Free energy of the spin-½ Heisenberg antiferromagnet on the honeycomb lattice with third neighbours at T = 4

The infinite honeycomb lattice with third neighbours has sites A and B in each cell (x,y). With a bare letter meaning cell 0, the bonds of type 1 are the translates of A–B, A–B(−1,0) and A–B(0,−1); those of type 2 are the translates of A–B(−1,−1), A–B(−1,1) and A–B(1,−1). Each site has Pauli matrices σ = (X, Y, Z), and H is the sum of σᵢ·σⱼ over bonds of type 1 and (1/4) σᵢ·σⱼ over bonds of type 2. Bound f = −T ln tr e^(−H/T) per site.

Bounds are rounded outwards (lower ones down, upper ones up). Gaps and their scale Δ come from the printed numbers, and Δ is rounded up.

Cover the lattice with copies of a tile of N sites. The product of their Gibbs states gives Nf ≤ −T ln tr e^(−H_tile/T) + ⟨cut bonds⟩ (Gibbs–Bogoliubov). For a lower bound, put bonds related by H's symmetries in one class, and divide each coupling in the tile by the share of its class that the tiles keep. H is then the mean of that tiling's symmetric images, and as f is concave in H, Nf is at least the scaled tile's free energy.

The tile 1 = A, 2 = B has these levels.
total spin 0: −3
total spin 1: 1
The trace is e^(3/4) + 3e^(−1/4) ≈ 4.4534, and the cut bonds average zero, so f ≤ −2.9873. It lacks a class of bond, and so gives no lower bound.

The tile 1 = B, 2 = A(1,0), 3 = A(0,1), 4 = B(0,1), repeated by (1,0) and (0,2), has these levels.
total spin 0: −27/4, 1/4
total spin 1: −15/4, −3/4, 5/4
total spin 2: 13/4
The trace is e^(27/16) + 3e^(15/16) + 3e^(3/16) + e^(−1/16) + 3e^(−5/16) + 5e^(−13/16) ≈ 22.038, so f ≤ −3.0927. Scaling 1–2, 1–3, 3–4 by 2 and 2–4 by 6 makes the trace e^(3.76246) + 3e^(1.9058) + 3e^(1/8) + e^(−0.012) + 3e^(−0.1558) + 5e^(−15/8) ≈ 70.95, so f ≥ −4.2620.

The tile 1 = B(−1,0), 2 = A, 3 = B, 4 = A(−1,1), 5 = B(−1,1), 6 = A(0,1), repeated by (3,0) and (1,1), has these levels.
total spin 0: (−21 − 12√5)/4, −21/4, −9/4 (×2), (−21 + 12√5)/4
total spin 1: (−17 − 4√21)/4, (−5 − 8√3)/4 (×2), −17/4 (×2), (−17 + 4√21)/4, 7/4, (−5 + 8√3)/4 (×2)
total spin 2: −9/4, 3/4 (×2), 15/4 (×2)
total spin 3: 27/4
The trace is e^(2.99) + 3e^(2.21) + e^(21/16) + 6e^(1.18) + 6e^(17/16) + … ≈ 122.38, so f ≤ −3.2047. Scaling 1–2, 2–3, 1–4, 4–5, 3–6, 5–6 by 3/2 and 3–4, 2–5, 1–6 by 3 makes the trace e^(4.81) + 3e^(3.52) + 13e^(27/16) + 7e^(15/16) + e^(0.07) + … ≈ 330.2, so f ≥ −3.8665.

These are the bounds from the tiles found to keep the most squared coupling, with times that leave out that search.
N | bonds kept | f ≥ | f ≤ | time
2 | 1 of 6 | – | −2.9873 | <0.01 s
4 | 4 of 12 | −4.2620 | −3.0927 | 0.01 s
6 | 9 of 18 | −3.8665 | −3.2047 | 0.02 s
10 | 17 of 30 | −3.7349 | −3.2439 | 0.2 s

Now order the sites by y, then x, then letter. Give each a shield, a few earlier sites, and let h be its bonds to earlier sites. By strong subadditivity, f is at least the mean over sites of ⟨h⟩ − T[S(site and shield) − S(shield)]. Each term alone is at least −T ln λmax(R), where R is e^(−h/T) traced over the site.
A has the earlier neighbours B(−1,0), B(1,−1), B(0,−1), B(−1,−1), and R has eigenvalues 2.000, 2.033 (×3), 2.359, 2.506 (×3), 2.621 (×3), 2.810 (×5). Its shield then grows by A(1,−1), B(2,−1).
B has the earlier neighbours A, A(1,−1), and R has eigenvalues 2.133, 2.275 (×3). Its shield then grows by B(1,−1), B(−1,0), B(2,−1), B(0,−1).
So −2 ln(2.810 × 2.275) gives f ≥ −3.72. The Markov entropy decomposition instead minimizes that mean over density matrices that agree wherever their images under H's symmetries overlap, with shields grown to k sites. Its gap to the best tiling's f ≤ −3.2439 is given relative to Δ = 0.678, the most that the best lower bound lets f lie below −T ln 2.
k | unknown averages | f ≥ | gap/Δ | time
2 | 23 | −3.6283 | 57% | 0.4 s
3 | 27 | −3.5066 | 39% | 0.2 s
4 | 40 | −3.4924 | 37% | 0.2 s
5 | 175 | −3.4696 | 33% | 1 s
6 | 594 | −3.4501 | 30% | 8 s

These are some uncertified averages in the density matrices that attain those bounds.
average | k = 2 | k = 3 | k = 6
⟨XX⟩ on A, B | −0.324 | −0.314 | −0.284
⟨XX⟩ on A, B(−1,−1) | −0.218 | −0.147 | −0.105
⟨ZZ⟩ on B(−1,0), B(1,−1) | 0.305 | 0.186 | 0.052
⟨ZZ⟩ on B(−1,0), B(0,−1) | 0.310 | 0.145 | 0.100
⟨ZZ⟩ on B(1,−1), B(−1,−1) | 0.332 | 0.318 | 0.121

With translations as the only lattice symmetry, k = 5 gives −3.4791. For comparison, the high-temperature series −T ln 2 − (153/64)T⁻¹ − (195/128)T⁻² + (2907/2048)T⁻³ is no bound. It is set beside the bounds on f here.
T | k = 5 ≥ | tiles ≤ | series
16 | −11.248 | −11.201 | −11.245
8 | −5.873 | −5.773 | −5.865
4 | −3.470 | −3.243 | −3.443
2 | −2.778 | −2.287 | −2.785
1 | −2.795 | −2.070 | −3.188